The one-dimensional exponential model of H₅²⁺

Three electrons on a continuous line repel by w(r) = exp(−r/3), in atomic units. Fixed nuclei of charges 1, 1, 1, 1 and 1 at x = −8, −4, 0, 4 and 8 attract each with v(x) = −exp(−|x + 8|/3) − exp(−|x + 4|/3) − exp(−|x|/3) − exp(−|x − 4|/3) − exp(−|x − 8|/3). E is the lowest doublet. Nuclear repulsion is not included.

Bounds, including those on v, orbital energies and Onsager's cost, are rounded outwards (lower ones down, upper ones up). Gaps come from the printed numbers.

Cutting the line at ±15 with Neumann conditions can only lower E, and v ≥ −0.132 outside. With one, two or three electrons out there, their repulsion dropped and the rest bounded as below, the energy is at least −2.607 − 0.132 = −2.739, −1.418 − 2 × 0.132 = −1.682 or −3 × 0.132 = −0.396. So a lower bound for |x| < 15 holds on the whole line, up to −2.739.

At the nuclei, v(0) = −exp(−8/3) − exp(−4/3) − 1 − exp(−4/3) − exp(−8/3) = −1.666, v(4) = −exp(−4) − exp(−8/3) − exp(−4/3) − 1 − exp(−4/3) = −1.615 and v(8) = −exp(−16/3) − exp(−4) − exp(−8/3) − exp(−4/3) − 1 = −1.356. Inside the cuts, orbitals 1 to 5 have energies of at least −1.418, −1.332, −1.251, −1.094, −1.041. Dropping w gives E ≥ −2 × 1.418 − 1.332 = −4.168.

Onsager: w is positive definite, so the three electrons with countercharges 0.4, 0.6, 0.6, 0.6 and 0.4 at −8, −4, 0, 4 and 8 have energy ≥ 0, self-terms included. In place of their repulsion, v becomes −0.6 exp(−|x + 8|/3) − 0.4 exp(−|x + 4|/3) − 0.4 exp(−|x|/3) − 0.4 exp(−|x − 4|/3) − 0.6 exp(−|x − 8|/3), at a cost of ½(3 + 0.4² + 0.6² + 0.6² + 0.6² + 0.4²)w(0) + 1.2w(4) + 0.84w(8) + 0.48w(12) + 0.16w(16) ≤ 2.585. The new levels inside the cuts give E ≥ −2 × 0.607 − 0.584 − 2.585 = −4.383, worse than dropping w.

A preliminary trial state gives E ≤ −3.51. Bazley's inequality w ≥ P[P(w + c)⁻¹P]⁻¹P − c holds for any projection P and shift c > 0. If P keeps the orbital products with energy under the cutoff −3.51 + 3c, all others stay at or above −3.51, and a finite matrix gives the bound. Projected singly, the pairs in the orbitals (1,1,2), even or odd under exchange, would trade means for harmonic means:
pair | number | ⟨w⟩ | 1/⟨1/(w + 0.1)⟩ − 0.1
(1,1) even | 1 | 0.494 | 0.365
(1,2) odd | 1.5 | 0.344 − 0.131 ≈ 0.213 | 0.159
(1,2) even | 0.5 | 0.344 + 0.131 ≈ 0.475 | 0.360
First order is about −4.168 + 0.494 + 1.5 × 0.213 + 0.5 × 0.475 ≈ −3.117. The cutoff −3.21 keeps 77 doublets and gives −3.520. The best trial state's main configurations in the first eight orbitals have these uncertified weights.
orbitals | energy | in that matrix's lowest state | in the best trial state
(1,2,3) | −1.418 − 1.332 − 1.251 = −4.001 | 0.2597 | 0.2605
(1,1,2) | −2 × 1.418 − 1.332 = −4.168 | 0.2004 | 0.2013
(1,3,4) | −1.418 − 1.251 − 1.094 = −3.763 | 0.1440 | 0.1429
(1,1,4) | −2 × 1.418 − 1.094 = −3.930 | 0.1275 | 0.1285
(1,2,5) | −1.418 − 1.332 − 1.041 = −3.791 | 0.1096 | 0.1102
(1,4,5) | −1.418 − 1.094 − 1.041 = −3.553 | 0.0440 | 0.0438
(2,3,3) | −1.332 − 2 × 1.251 = −3.834 | 0.0432 | 0.0422
all others | – | 0.0716 | 0.0706

Rayleigh–Ritz with walls at ±15 gives upper bounds, and gaps are relative to w's effect, 0.649.
c | cutoff | Neumann states | lower | upper | gap | time
0.1 | −3.21 | 77 | −3.5200 | −3.5183 | 0.26% | 30 ms
0.3 | −2.61 | 237 | −3.51925 | −3.51912 | 0.020% | 60 ms
0.7 | −1.41 | 956 | −3.519186 | −3.519152 | 0.0052% | 0.40 s
With fewer states, Neumann cuts at ±10 give −3.538 inside and −3.306 outside, and walls there give −3.505. Neumann cuts at ±12 give −3.520 inside and −2.965 outside, and walls there give −3.518. Altogether −3.519186 ≤ E ≤ −3.519152.

Moving the five nuclei gives:
spacings | nuclear repulsion | that plus E
3, 3, 3, 3 | 4w(3) + 3w(6) + 2w(9) + w(12) = 1.9954 | [−2.24109, −2.24092]
3.5, 3.5, 3.5, 3.5 | 4w(3.5) + 3w(7) + 2w(10.5) + w(14) = 1.6063 | [−2.23417, −2.23405]
4, 4, 4, 4 | 4w(4) + 3w(8) + 2w(12) + w(16) = 1.3042981 | [−2.214888, −2.214853]
4.5, 4.5, 4.5, 4.5 | 4w(4.5) + 3w(9) + 2w(13.5) + w(18) = 1.0666 | [−2.18834, −2.18831]
5.5, 5.5, 5.5, 5.5 | 4w(5.5) + 3w(11) + 2w(16.5) + w(22) = 0.7250 | [−2.12804, −2.12799]
The total rises at each step outwards.